Onsager's lower bound for W²⁴⁺

W²⁴⁺ (tin-like tungsten) has 50 electrons and a fixed nucleus, with H = Σᵢ(−½∇ᵢ² − 74/rᵢ) + W (continuum, nonrelativistic, atomic units), where W sums 1/rᵢⱼ over 1225 pairs. Bound its lowest energy E by replacing W with a one-electron potential.

Bounds are rounded outwards (lower ones down, upper ones up). Gaps and percentages come from the printed numbers.

The Hartree–Fock determinant [Kr] 4d¹⁰ 4f⁴ ⁵I gives E ≤ −15042. Its repulsion, 4329, is a spherical Hartree energy of 4605 less X = 276 for exchange and self-interaction. Dropping W leaves hydrogenic shells with 2, 8, 18 and 22 electrons, so E ≥ −74²(2/2 + 8/8 + 18/18 + 22/32) ≥ −20193.

Smear each electron into a unit cloud ∝ exp(−|x − xᵢ|²/s²). By Newton's theorem two clouds repel by at most 1/rᵢⱼ, and the 50 clouds minus any screening charge σ have positive Coulomb energy, a square that we drop. If σ is a sum of Gaussians with charges q and radii a,

W ≥ Σᵢu(rᵢ) − D,  u(r) = Σq erf(r/√(a² + s²))/r − 1/(√(2π)s),  D = ΣΣqq′/√(π(a² + a′²)).

The electrons are now independent, so E is at least the sum of the 50 lowest levels of −½∇² − 74/r + u, less D. One Gaussian, with q = 41.4, a = 0.17 and s = 0.053, makes u = 41.4 erf(r/√0.031709)/r − 1/(0.053√(2π)) and D = 41.4²/(0.17√(2π)) ≤ 4022.19. Sturm counts bound the levels from below, per electron: 1s² −2484.69, 2s² −449.08, 2p⁶ −443.84, 3s² −125.92, 3p⁶ −119.31, 3d¹⁰ −104.12, 4s² −59.96, 4p⁶ −57.02, 4d¹⁰ −50.92, 4f⁴ −41.94, so E ≥ −11678.48 − 4022.19 ≥ −15701.

Mean radii run from 0.020 to 0.47, so let each electron take, at each r, the allowed s that makes u largest. Each row refits the parameters (the first four rows start from the later ones), and its gap is measured from −15042.

Gaussians in σ | total charge | allowed widths | E ≥ | gap | gap/X | seconds
1 | 41.4 | 0.053 | −15701 | 659 | 2.39 | 0.4
3 | 50 | 0.046 | −15521 | 479 | 1.74 | 0.4
4 | 50 | 0.028, 0.084 | −15377 | 335 | 1.21 | 0.6
4 | 50.07 | 0.023, 0.051, 0.12 | −15338 | 296 | 1.07 | 0.5
1 | 40.7 | all | −15568 | 526 | 1.91 | 0.3
2 | 48.5 | all | −15329 | 287 | 1.04 | 0.3
3 | 49.5 | all | −15305 | 263 | 0.953 | 0.9
4 | 49.9 | all | −15303 | 261 | 0.946 | 1

Of the first row's gap, more Gaussians alone remove 27%, free widths alone 20%, and both 60%.

With the single width 0.046, (q, a) = (5.3, 0.057), (16.6, 0.13), (28.1, 0.38) gives D ≤ 4318.48 and, per electron, the lower bounds 1s² −2450.34, 2s² −434.30, 2p⁶ −424.53, 3s² −123.62, 3p⁶ −116.94, 3d¹⁰ −101.88, 4s² −49.73, 4p⁶ −46.73, 4d¹⁰ −40.68, 4f⁴ −32.73, so E ≥ −11201.70 − 4318.48 ≥ −15521.

The last row's (q, a) = (1.7, 0.02), (5.5, 0.056), (16, 0.14), (26.7, 0.39) gives D ≤ 4499.91 (the unrounded sum of self-energies near 57.6, 216, 729, 729 and cross terms near 177, 217, 131, 659, 421, 1163). At a few radii, with one term for each Gaussian and the smeared electron's self-energy last, adding the terms as rounded:

r | best s | u(r) | screened charge 74 − ru
0.01 | 0.014 | 74 + 106 + 128 + 77 − 28 = 357 | 70.4
0.02 | 0.016 | 62 + 103 + 127 + 77 − 25 = 344 | 67.1
0.05 | 0.025 | 33.1 + 82.6 + 121.9 + 76.7 − 16.0 = 298.3 | 59.1
0.1 | 0.039 | 17.0 + 52.9 + 107.1 + 75.2 − 10.2 = 242.0 | 49.8
0.2 | 0.067 | 8.5 + 27.5 + 74.5 + 70.1 − 6.0 = 174.6 | 39.1
0.5 | 0.16 | 3.40 + 11.00 + 31.97 + 48.41 − 2.49 = 92.29 | 27.9
1 | 0.38 | 1.70 + 5.50 + 15.99 + 26.45 − 1.05 = 48.59 | 25.4

Its lowest levels, beside those of the bare nucleus:

subshell | electrons | −74²/2n² | level ≥ | running sum
1s | 2 | −2738 | −2395.49 | −4790.98
2s | 2 | −685 | −421.83 | −5634.64
2p | 6 | −685 | −407.05 | −8076.94
3s | 2 | −304 | −119.87 | −8316.68
3p | 6 | −304 | −112.77 | −8993.30
3d | 10 | −304 | −99.14 | −9984.70
4s | 2 | −171 | −45.04 | −10074.78
4p | 6 | −171 | −41.94 | −10326.42
4d | 10 | −171 | −36.18 | −10688.22
4f | 4 | −171 | −28.69 | −10802.98

So E ≥ −10802.98 − 4499.91 ≥ −15303, and the gap of 261 is 1.7% of the upper bound's size and 6.0% of the repulsion. Deleting each Gaussian in turn, without refitting, costs 58, 266, 910 and 793.

Evaluating each step in the determinant splits the gap (uncertified):

source | first row | last row
smearing | 280 | 115
square: clouds about their spherical mean | 198 | 144
square: that mean minus σ | 160 | 1
the rest: orbital relaxation, mesh and rounding | 21 | 1

The hole energy, u minus the potential of σ, stands in for exchange. Per electron:

orbital | ⟨r⟩ | s there | exchange | hole energy | ratio
1s | 0.020 | 0.016 | −25.9 | −39.2 | 1.5
2s | 0.086 | 0.035 | −10.6 | −18.5 | 1.7
2p | 0.073 | 0.032 | −10.5 | −20.5 | 2.0
3s | 0.22 | 0.073 | −5.20 | −9.45 | 1.8
3p | 0.21 | 0.070 | −5.06 | −9.96 | 2.0
3d | 0.18 | 0.061 | −4.89 | −10.5 | 2.1
4s | 0.47 | 0.15 | −2.63 | −4.86 | 1.8
4p | 0.47 | 0.15 | −2.47 | −4.89 | 2.0
4d | 0.47 | 0.15 | −2.16 | −4.84 | 2.2
4f | 0.45 | 0.14 | −2.09 | −4.65 | 2.2

Summed over the determinant's electrons, hole energies overshoot exchange by 27, 76, 94 and 56 in shells n = 1, 2, 3 and 4. The gap is 9.5 times the 4f orbital's binding energy, 27.4, far too coarse for ionization energies.